How low can the energy of GeCl₄ go?

100 nonrelativistic electrons move in the continuum among 5 fixed point nuclei: one of charge 32 and four of charge 17. All Coulomb terms are included. E is the infimum of the ground-state energy, in hartrees, over all positions of the nuclei at which balls around them don't overlap, of radius 1.4 bohr for Ge and 1.4 bohr for Cl. Bound it by hand.

Final and intermediate bounds are rounded outwards (lower ones down, upper ones up) unless marked ≈, with the constant K rounded down. Gaps come from the printed bounds.

1. The united atom. Drop every repulsion, and give a nucleus of charge Z the share Z/100 of the kinetic energy. The Hamiltonian becomes an average of bare atoms of charge 100, whose shells fill as 2, 8, 18, 32, 40:
E ≥ −5000·(2 + 8/4 + 18/9 + 32/16 + 40/25) = −48000.

2. The nearest nucleus. The potential is linear in each nuclear charge, so at worst each is 0 or 32. By Baxter's inequality the whole potential energy is at least −Σ 65/dᵢ, where dᵢ is electron i's distance from the nearest nucleus. The kinetic energy at density ρ is at least K∫ρ^(5/3) (Lieb–Thirring), with K = 2.23 (Frank, Hundertmark, Jex and Nam), and Kρ^(5/3) − Wρ ≥ −cW₊^(5/2) with c = 0.4(0.6/K)^(3/2). Here c ≤ 0.0559. For W = 65/d − 65/0.23, ∫W₊^(5/2) ≤ 5·(5π²/4)·65^(5/2)·√0.23 ≤ 1008000, so
E ≥ −0.0559·1008000 − 100·65/0.23 ≥ −84610.

3. Neutral balls. By Lieb and Oxford, Σ 1/rᵢⱼ averages at least the Hartree energy D less 1.68∫ρ^(4/3). Since 1.68ρ^(4/3) ≤ 0.15ρ^(5/3) + 0.84²ρ/0.15, that costs 0.84²·100/0.15 = 470.4 and leaves K = 2.08, with c ≤ 0.0620. Replace D by its tangent at a set of spherical clouds, each of which screens one nucleus to W = Z(1 − r/R)²/r within a radius R that fits in its ball. By Newton's theorem the clouds' mutual energy cancels the nuclear repulsion. Each cloud's own energy is 2Z²/(3R), and ∫W^(5/2) = (2048π/693)Z^(5/2)√R.
Ge, with R = 0.55: 2·32²/(3·0.55) + 0.0620·(2048π/693)·32^(5/2)·√0.55 ≤ 3715
Cl, with R = 0.68: 2·17²/(3·0.68) + 0.0620·(2048π/693)·17^(5/2)·√0.68 ≤ 849.0
So E ≥ −3715 − 4·849.0 − 470.4 ≥ −7590.

4. Separate atoms as the trial state. For this bound, take the fillings 1s² 2p⁶ 2s² 3d¹⁰ 3s² 3p⁶ 4f⁴ and 1s² 2p⁶ 2s² 3d⁷, which needn't be the atom's own. Average over determinants and drop exchange. By Newton's theorem each pair repels by at most ⟨1/r⟩ of its later member, so each subshell sees a point charge Z* and can be hydrogenic. Within a nodeless one there is a further factor 1 − C(4n, 2n)/16ⁿ, at most 5/8 for 1s, 0.73 for 2p, 0.78 for 3d and 0.81 for 4f. Some combination of hydrogenic 2p and 3p is orthogonal to the 2p already chosen, and serves as 3p with energy at most −Z*²/18; likewise for 2s and 3s.
Ge 1s²: Z* = 32 − 5/16 = 31.6875, energy −2·31.6875²/2 ≤ −1004
Ge 2p⁶: Z* = 32 − 2 − 2.5·0.73 = 28.175, energy −6·28.175²/8 ≤ −595
Ge 2s²: Z* = 32 − 8 − 0.5 = 23.5, energy −2·23.5²/8 ≤ −138
Ge 3d¹⁰: Z* = 32 − 10 − 4.5·0.78 = 18.49, energy −10·18.49²/18 ≤ −189
Ge 3s²: Z* = 32 − 20 − 0.5 = 11.5, energy −2·11.5²/18 ≤ −14
Ge 3p⁶: Z* = 32 − 22 − 2.5 = 7.5, energy −6·7.5²/18 ≤ −18
Ge 4f⁴: Z* = 32 − 28 − 1.5·0.81 = 2.785, energy −4·2.785²/32 ≤ −0.96
Cl 1s²: Z* = 17 − 5/16 = 16.6875, energy −2·16.6875²/2 ≤ −278.4
Cl 2p⁶: Z* = 17 − 2 − 2.5·0.73 = 13.175, energy −6·13.175²/8 ≤ −130.1
Cl 2s²: Z* = 17 − 8 − 0.5 = 8.5, energy −2·8.5²/8 ≤ −18.0
Cl 3d⁷: Z* = 17 − 10 − 3·0.78 = 4.66, energy −7·4.66²/18 ≤ −8.4
Adding the atoms, E ≤ −1958.96 − 4·434.9 ≤ −3690.

Result: −7590 ≤ E ≤ −3690. Relative to the trial state's total binding, 3690, the gaps are 1201% (united atom), 2193% (Baxter and Lieb–Thirring) and 106% (neutral balls). Step 1 isn't extensive: for 2 copies of GeCl₄ the united atom gives −20000·(2 + 8/4 + 18/9 + 32/16 + 50/25 + 72/36 + 18/49) ≈ −247300, below step 2's −169220.